Casimir inequalities for the spin-½ Heisenberg chain with bond pattern J, J, J′, J′

Each cell n ∈ ℤ has spins aₙ, bₙ, cₙ and dₙ of length ½ (ħ = 1), and

H = Σₙ [−aₙ·bₙ − bₙ·cₙ + 2 (cₙ·dₙ + dₙ·aₙ₊₁)].

Bound the ground-state energy per cell, e, in exact rationals by adding angular momenta.

Bounds and percentage ranges are rounded outwards (lower ends down, upper ends up), but a fraction's decimal after ≈ is rounded to the nearest. The gap and percentages come from the printed bounds.

Averaged over n, let x = ⟨aₙ·bₙ + bₙ·cₙ⟩/2 and y = ⟨cₙ·dₙ + dₙ·aₙ₊₁⟩/2, so that e = −2x + 4y. A block here is two groups of spins, with one coupling inside each and one between them. The pairs in a group of total length A add up to [A(A + 1) − Σs(s + 1)]/2, and groups of lengths A ≥ B have a scalar product in [−B(A + 1), AB]. A block's lowest level, averaged over its images under the lattice's symmetries, is a linear inequality on the means, and a linear program combines these.

Single bonds give x ≤ 1/4 and y ≥ −3/4, so e ≥ −1/2 − 3 = −7/2 = −3.5.

Blocks of three spins:
- d₁·(c₁ + a₂) ≥ −½×(1 + 1), so y ≥ −1/2 (the last optimum had −3/4).
Then e = −2x + 4y ≥ −1/2 − 2 = −5/2 = −2.5. An optimal point is x = 1/4, y = −1/2. Such blocks of four, five or six gain nothing in x and y alone.

All two-group blocks of up to six among seven consecutive spins (ordered a₁, b₁, c₁, d₁, a₂, …), with 15 unknowns, stay at −5/2.

From above, take products of blocks in which two groups at full length are coupled to their least total spin. The projection theorem gives the moments, and a bond between blocks has their product. Periods of 1 and 2 cells were searched.
- Single spins, repeated every cell: point a₁, b₁, c₁ up and d₁ down. Then x = 1/4 and y = −1/4, so e ≤ −3/2 = −1.5.
- Pairs, repeated every cell: couple c₁ with d₁ to a singlet, so that ⟨c₁·d₁⟩ = −3/4; point a₁, b₁ up. Then x = (1/4 + 0)/2 = 1/8 and y = (−3/4 + 0)/2 = −3/8, so e ≤ −7/4 = −1.75.
- Up to five spins, repeated every cell: couple c₁ + a₂ (spin 1) with d₁ to total spin ½, pointing up, so that, for example, ⟨c₁·d₁⟩ = −1/2, ⟨cᶻ₁⟩ = 1/3 and ⟨dᶻ₁⟩ = −1/6; point b₁ up. Then x = 1/6 and y = −1/2, so e ≤ −7/3 ≈ −2.3333.

Numerically, locally translation-invariant density matrices on 11 spins certify e ≥ −2.36915 (0.9 s for the best cluster tried), and a matrix-product state of bond dimension 16 certifies e ≤ −2.36914 (0.6 s). The gap between the rational bounds −5/2 and −7/3 is 0.167, about 7.0% of |e| ≈ 2.36914. By the numerical bounds, the rational lower bound's own error is 78 to 79% of that gap.

The matrix-product state has x = 0.1984 and y = −0.4931 (uncertified). Its excess over −5/2 is the sum of each inequality's slack times its multiplier:

inequality | slack | multiplier | product
x ≤ 1/4 | 0.0516 | 2 | 0.1032
y ≥ −1/2 | 0.0069 | 4 | 0.0276

These products, from the rounded means, add up to 0.1308.